Cutting a C₂₂H₁₆ hydrocarbon with four hexagons into fragments: lower bounds in the extended Hubbard model

The molecule is C₂₂H₁₆, with the SMILES c1ccc(-c2cccc(-c3cccc4ccccc34)c2)cc1. Its 22 carbons, numbered in that order, have one π orbital each, and the 25 bonds are 1–2–…–19, 21–22, 1–22, 4–21, 5–20, 9–20, 10–19 and 14–19. The Hamiltonian is H = −t Σ hᵢⱼ + U Σ nᵢ↑nᵢ↓ + V Σ (nᵢ − 1)(nⱼ − 1), where hᵢⱼ = Σσ (c†ᵢσ cⱼσ + h.c.) hops along a bond. Here t = 1, U = 3 and V = 1 on the bonds, so energies are in units of t.

We bound E₀, the lowest energy of this finite lattice model with 22 π electrons, using interacting pieces of at most six atoms.

Bounds are rounded outwards (lower ones down, upper ones up, after a tiny safety margin that can shift even round values). Gaps and percentages come from the printed numbers.

From above, the best determinant found, which breaks spin symmetry with |n↑ − n↓| up to 0.19, gives −18.720 and a matrix-product state of bond dimension 300 gives E₀ ≤ −20.525, with a hopping energy of −28.8. For a lower bound, put xᵢ = nᵢ − 1 and qᵢ = xᵢ²/2. Since Σxᵢ = 0, the on-site terms equal 3Σqᵢ. If H is cut into pieces, E₀ is at least the sum of their lowest eigenvalues, each taken over all electron numbers N and spins S (Anderson's bound).

Start with the bonds. Each term is shared equally among those of the 25 pieces that contain it. Like pieces share a row.

piece | how many | N, S | energy ≥
−h₁₂ + (3/2)(q₁ + q₂) + x₁x₂ | 11 | 2, 0 | −1.766
−h₃₄ + (3/2)q₃ + q₄ + x₃x₄ | 10 | 2, 0 | −1.879
−h₄₅ + q₄ + q₅ + x₄x₅ | 4 | 2, 0 | −2.001

So E₀ ≥ −11×1.766 − 10×1.879 − 4×2.001 = −46.220. The pieces' ground states disagree: ⟨q₄⟩ is 0.234 in {3, 4} but 0.250 in {4, 5} (the symmetry-averaged trial state has 0.199). Moving a little of a term to the piece where it contributes the higher energy raises the sum.

The next table tunes the shares, then adds a free-electron piece that spans the whole graph (its minimum is −Σ|one-electron levels|), and then lets overlapping pieces trade terms Sᵢ·Sⱼ, xᵢxⱼ and longer hops that cancel in the sum. A linking piece is a bond that those rings miss, with its neighbours if that makes at most six.

pieces | how many | atoms in each | equal | tuned | free piece | trades | gap/hopping energy | seconds
bonds | 25 | 2 | −46.22 | −46.16 | −29.42 | −29.42 | 31% | 2.8
stars (an atom and its neighbours) | 22 | 3–4 | −26.78 | −23.83 | −23.72 | −23.59 | 11% | 9.0
connected triples | 34 | 3 | −29.36 | −26.81 | −24.74 | −24.55 | 14% | 11
hexagons with linking pieces | 6 | 6 | −23.86 | −22.88 | −22.42 | −22.12 | 5.5% | 26
connected sets of four | 53 | 4 | −29.94 | −23.42 | −23.35 | −22.35 | 6.3% | 69
bonds with all their neighbours | 25 | 4–6 | −26.92 | −23.14 | −23.09 | −21.74 | 4.2% | 69

For the bonds with all their neighbours, the three steps remove 59%, 1% and 21% of the equal shares' gap.

Here is a whole certificate on the hexagons with linking pieces, with the shares from the column “free piece” rounded. A piece's slack is its mean in the trial state less its bound.

piece | copies | N, S | energy ≥ | slack
−(h₁₂ + h₁,₂₂ + h₂₃ + h₂₁,₂₂) − 0.4(h₃₄ + h₄,₂₁) + 3(q₁ + q₂ + q₂₂) + 2.8(q₃ + q₂₁) + 0.1q₄ + x₁x₂ + x₁x₂₂ + x₂x₃ + x₂₁x₂₂ + 0.4(x₃x₄ + x₄x₂₁) | 1 | 6, 0 | −4.262 | 0.116
−0.5(h₃₄ + h₄,₂₁ + h₅₆) − 0.8h₄₅ − 0.6h₅,₂₀ + 0.2(q₃ + q₂₁) + 2.9(q₄ + q₅) + 0.1q₆ + 0.7q₂₀ + 0.6(x₃x₄ + x₄x₂₁) + x₄x₅ + 0.5x₅x₆ + 0.7x₅x₂₀ | 1 | 6, 0 | −2.444 | 0.301
−0.4(h₅₆ + h₈₉) − 0.2(h₅,₂₀ + h₉,₂₀) − (h₆₇ + h₇₈) + 0.1q₅ + 2.9(q₆ + q₈) + 3q₇ + 0.4q₉ + 1.8q₂₀ + 0.5(x₅x₆ + x₉x₂₀) + 0.3x₅x₂₀ + x₆x₇ + x₇x₈ + 0.6x₈x₉ | 1 | 6, 0 | −2.754 | 0.173
−0.5(h₈₉ + h₉,₂₀) − 0.7h₉,₁₀ − 0.4(h₁₀,₁₁ + h₁₀,₁₉) + 0.1(q₈ + q₁₁) + 2.6q₉ + 3.1q₁₀ + 0.8q₁₉ + 0.5q₂₀ + 0.4x₈x₉ + x₉x₁₀ + x₁₀x₁₉ + 0.5(x₉x₂₀ + x₁₀x₁₁) | 1 | 6, 0 | −1.972 | 0.353
−0.3h₁₀,₁₁ − 0.9(h₁₁,₁₂ + h₁₂,₁₃) − 0.5h₁₃,₁₄ − 0.1q₁₀ + 2.9q₁₁ + 3(q₁₂ + q₁₃) + 1.4q₁₄ + 0.5x₁₀x₁₁ + x₁₁x₁₂ + x₁₂x₁₃ + x₁₃x₁₄ + 0.3x₁₄x₁₉ | 1 | 6, 0 | −2.222 | 0.313
−0.5(h₁₄,₁₅ + h₁₈,₁₉) − 0.2h₁₄,₁₉ − (h₁₅,₁₆ + h₁₆,₁₇) − 0.9h₁₇,₁₈ + 1.6q₁₄ + 3(q₁₅ + q₁₆ + q₁₇ + q₁₈) + 2.2q₁₉ + x₁₄x₁₅ + x₁₅x₁₆ + x₁₆x₁₇ + x₁₇x₁₈ + x₁₈x₁₉ + 0.7x₁₄x₁₉ | 1 | 6, 0 | −3.343 | 0.357
−0.1(h₃₄ + h₄,₂₁ + h₅₆ + h₈₉ + h₁₁,₁₂ + h₁₂,₁₃ + h₁₇,₁₈) − 0.2(h₄₅ + h₅,₂₀) − 0.3(h₉,₁₀ + h₉,₂₀ + h₁₀,₁₁) − 0.6h₁₀,₁₉ − 0.5(h₁₃,₁₄ + h₁₄,₁₅ + h₁₈,₁₉) − 0.8h₁₄,₁₉ | 1 | free | −5.567 | 0.424

So E₀ ≥ −4.262 − 2.444 − 2.754 − 1.972 − 2.222 − 3.343 − 5.567 = −22.564. The slacks add up to 2.037, which is this certificate's gap up to rounding, and 21% of that lies in the free piece. The best entry in the table of all the cuts gives −21.74 ≤ E₀ ≤ −20.525.